Certifying the spin gap of the cyclononatetraenyl radical in the Hubbard model

The molecule is C₉H₉, with the SMILES [CH]1C=CC=CC=CC=C1. Its nine carbons, numbered in that order, have one π orbital each, and the nine bonds are 1–2–…–9 and 1–9. The Hamiltonian is H = −t Σ hᵢⱼ + U Σ nᵢ↑nᵢ↓, where hᵢⱼ = Σσ (c†ᵢσ cⱼσ + h.c.) hops along a bond. Here t = 1 and U = 1, so energies are in units of t.

For nine π electrons in this finite lattice model, E(S) is the lowest energy with total spin S. Which spin lies lowest, and by how much?

Bounds are rounded outwards (lower ones down, upper ones up). Gaps and percentages come from the rounded numbers.

The Hückel levels are −2, −1.532 (twice), −0.347 (twice), 1 (twice) and 1.879 (twice), so nine free electrons leave an open shell, with three in the two orbitals at −0.347. The odd ring on atoms 1, 2, 3, 4, 5, 6, 7, 8 and 9 puts the graph outside Lieb's theorem. The table has the first four of the five possible spins.

S | multiplets | free electrons | E(S) ≤ (numerical eigenvector)
1/2 | 8,820 | −11.17 | −9.108
3/2 | 5,760 | −9.82 | −7.959
5/2 | 1,215 | −7.29 | −5.840
7/2 | 80 | −3.88 | −3.058

The trial states suggest Δ = E(3/2) − E(1/2) ≈ 1.149, but a positive lower bound on Δ needs a lower bound on E(3/2) above −9.108. We minimize ⟨H⟩ over moments for which ⟨A†B⟩ is a positive semidefinite matrix, and verify the dual solution in interval arithmetic. The sector enters as ⟨A†Z⟩ = 0 for Z = Σnᵢ − 9 and the total Sᶻ − S and S⁺, which annihilate a multiplet's top state. Moments are averaged over the 18 permutations of the atoms that preserve H. Rung 0 draws A and B from 1, cᵢσ, nᵢ, nᵢ↑nᵢ↓, cᵢ↑cᵢ↓ and the spins Sᵢ, and each later rung adds a family, all together with adjoints, spin-rotated images and i ↔ j.

rung | added | moments | seconds | E(1/2) ≥ | E(3/2) ≥ | Δ ≥ | Δ ≤
0 | – | 43 and 43 | 0.1 | −11.171 | −9.823 | −0.715 | 3.212
1 | nᵢ↓cᵢ↑ on the 9 atoms | 59 and 59 | 0.2 | −9.365 | −8.208 | 0.900 | 1.406
2 | Sᶻᵢcⱼ↑ + S⁻ᵢcⱼ↓ on the 9 bonds | 112 and 112 | 0.4 | −9.256 | −8.117 | 0.991 | 1.297
3 | Sᶻᵢcₖ↑ + S⁻ᵢcₖ↓ on the 9 pairs i, k two bonds apart | 197 and 197 | 1.3 | −9.206 | −8.083 | 1.025 | 1.247
4 | c†ⱼ↓cᵢ↑cᵢ↓ on the 9 bonds | 297 and 297 | 2.5 | −9.197 | −8.064 | 1.044 | 1.238
5 | c†c and cc on all 36 pairs (the D, Q and G conditions) | 553 and 553 | 17 | −9.144 | −7.990 | 1.118 | 1.185
6 | nᵢcⱼ↑ on the 9 bonds | 663 and 663 | 22 | −9.138 | −7.986 | 1.122 | 1.179
7 | the spin-½ parts of c†cc, one factor per atom, on the 9 connected triples | 1114 and 1114 | 60 | −9.128 | −7.980 | 1.128 | 1.169

Rung 1 is the first to prove Δ > 0, and the last bracket is 3.6% as wide as the expected gap. For the other spins, rung 0 without the condition on S⁺ gives E(S) ≥ −7.291 for all S ≥ 5/2. So the ground state is a doublet, and these bounds put every other spin at least 1.128 higher. The differences of each rung's two lower bounds, 1.157, 1.139, 1.123, 1.133, 1.154, 1.152 and 1.148 from rung 1 on, are only estimates. At rung 7, a rotation-invariant mixture with only ⟨S²⟩ ≥ 15/4 has 519 moments and gives E(3/2) ≥ −8.159, a loss of 0.179. Keeping Sᶻ = 3/2 but dropping the condition on S⁺ gives −7.980, with no loss at these digits.

Some uncertified moments at rung 7, beside the symmetry-averaged trial states', are:

moment | S = 1/2, optimum | S = 1/2, trial | S = 3/2, optimum | S = 3/2, trial
⟨Sᶻ₁⟩ | 0.056 | 0.056 | 0.167 | 0.167
⟨h₁₂⟩ | 1.220 | 1.223 | 1.073 | 1.075
electrons per orbital at −2.000 | 1.986 | 1.988 | 1.988 | 1.986
electrons per orbital at −1.532 | 1.986 | 1.986 | 1.973 | 1.979
electrons per orbital at −0.347 | 1.481 | 1.486 | 1.013 | 1.008
electrons per orbital at 1.000 | 0.027 | 0.022 | 0.505 | 0.505
electrons per orbital at 1.879 | 0.013 | 0.012 | 0.016 | 0.014

For other values of U the first rungs give these lower bounds on Δ.

U | E(1/2) ≤ | E(3/2) ≤ | difference | rung 1 | rung 2 | rung 3 | rung 4 | rung 5 | rung 6 | rung 7
2 | −7.391 | −6.411 | 0.980 | 0.433 | 0.656 | 0.694 | 0.720 | 0.868 | 0.873 | 0.899
4 | −5.016 | −4.317 | 0.699 | −0.120 | 0.265 | 0.314 | 0.331 | 0.449 | 0.475 | 0.508
8 | −2.859 | −2.454 | 0.405 | −0.262 | 0.070 | 0.136 | 0.140 | 0.173 | 0.198 | 0.227
16 | −1.489 | −1.277 | 0.212 | −0.122 | 0.014 | 0.069 | 0.070 | 0.083 | 0.089 | 0.100